An electron in a hard sphere with a field gradient and a transverse electric field

In atomic units and without spin, H = ½p² + 6(2z² − x² − y²) + 10x in the continuum ball r < 1, with ψ = 0 at its wall. Enclose E, the lowest level with even parity in y and odd parity in z. Levels are counted within that sector.

Bounds are rounded outwards (lower ones and floors down, upper ones up). Gaps come from the printed numbers.

Split off U = 6(2z² − x² − y²) + 10x, which is at least −6 − 10 = −16 in the ball. The rest separates, and local energies bound its first levels:
level | orbital (m) | at least | with U = −16
1 | 2p (0) | 10.09 | −5.91
2 | 3d (1) | 16.60 | 0.60
3 | 4f (0) | 24.41 | 8.41
4 | 4f (2) | 24.41 | 8.41
5 | 3p (0) | 29.83 | 13.83
6 | 5g (1) | 33.47 | 17.47
7 | 5g (3) | 33.47 | 17.47
8 | 4d (1) | 41.35 | 25.35

Try f = r(1 − r)Y(1, 0), where Y(ℓ, m) are normalized spherical harmonics with Condon–Shortley signs, taken real and going as cos mφ.
  (2z² − x² − y²)Y(1, 0) = r²[(4/5)Y(1, 0) + (6√21/35)Y(3, 0)], and ⟨r²⟩ = 5/12.
  xY(1, 0) = r[−(√5/5)Y(2, 1)], and ⟨r⟩ = 5/8.
With ⟨½p²⟩ = 21/2, E ≤ 10.5 + 2 ≤ 12.50, and the variance is 49.68. Temple's bound E ≥ ⟨H⟩ − variance/(ρ − ⟨H⟩) needs a floor ρ under level 2 but above ⟨H⟩, and 0.60 is too low.

To raise it, replace U by sU − 16(1 − s), so that every level rises with s. A floor ρ for one level then stays valid at larger s. There, each negative root of (H − ρ)v = μ(H − ρ)²v in a basis gives a floor ρ + 1/μ for one of the levels below (Lehmann). With 308 polynomials, and each s chosen beforehand from their Ritz values:
s | floor used | new floors, from level 1 | seconds, given the matrices
0.4 | 25.35 for level 8 | 0.96, 7.24, 14.74, 15.31, 20.87, 23.60, 24.38 | 0.4
0.5 | 23.60 for level 6 | 2.59, 8.89, 16.30, 17.00, 22.62 | 0.04
0.8 | 22.62 for level 5 | 7.25, 13.80, 20.93, 21.99 | 0.03
0.85 | 21.99 for level 4 | 8.00, 14.62, 21.69 | 0.03
1 | 21.69 for level 3 | 10.17, 17.05 | 0.03
With ρ = 17.05 as the floor for level 2, the single function f gives about 12.500 − 49.68/4.55, so E ≥ 1. Four orthogonal functions, each normalized, do better:
function | row of H | row of H² | coefficient
r(1 − r)Y(1, 0) | 12.500, 3.641, −2.887, 2.171 | 205.93, 283.97, −91.64, 93.54 | 20
r(1 − r)(r − 5/8)Y(1, 0) | 3.641, 34.598, −1.342, 1.682 | 283.97, 1768.59, −97.82, 139.41 | −4
r²(1 − r)Y(2, 1) | −2.887, −1.342, 18.873, 2.089 | −91.64, −97.82, 517.46, 90.89 | 1
r³(1 − r)Y(3, 0) | 2.171, 1.682, 2.089, 29.346 | 93.54, 139.41, 90.89, 1280.04 | −1
That mixture has ⟨H⟩ ≈ 4836.921/418 ≈ 11.572, ⟨H²⟩ ≈ 61340.6/418 ≈ 146.75 and variance 12.8, so 9.2 ≤ E ≤ 11.6.

Lehmann's lower bound is Temple's for the best mixture. Here it and Ritz's upper bound use polynomials in r, x, y and z that vanish at the wall, and Δ ≈ 6.88 is the distance to level 2.
degree | functions | Lehmann from 17.05 | Ritz | gap/Δ | seconds, given the matrices
2 | 1 | 1 | 13 | 1.7 | 0.003
3 | 3 | 9.2 | 11.1 | 0.28 | 0.003
4 | 7 | 9.77 | 10.38 | 0.089 | 0.003
5 | 13 | 10.156 | 10.212 | 0.0081 | 0.003
6 | 22 | 10.167 | 10.184 | 0.0025 | 0.003
8 | 50 | 10.17887 | 10.17938 | 7.4e-5 | 0.004
10 | 95 | 10.1793380 | 10.1793428 | 7.0e-7 | 0.006
The first floor, 0.60, is below E itself.

The best function has ⟨2z² − x² − y²⟩ ≈ 0.144 (f has 0.333) and ⟨x⟩ ≈ −0.261 (f has 0), and its largest weights are 0.7756 on Y(1, 0), 0.1828 on Y(2, 1), 0.0304 on Y(3, 0), 0.0070 on Y(3, 2) and 0.0037 on Y(4, 1) (uncertified).

Scaling the applied fields:
factor | steps in s | level 2's floor before | after | lower | upper
0.1 | 1 | 15.00 | 16.67 | 10.2603 | 10.2604
0.3 | 1 | 11.80 | 16.79 | 10.4951 | 10.4952
0.7 | 2 | 5.40 | 16.97 | 10.5393 | 10.5394
1 | 5 | 0.60 | 17.05 | 10.1793 | 10.1794
1.3 | 5 | −4.20 | 17.07 | 9.5011 | 9.5012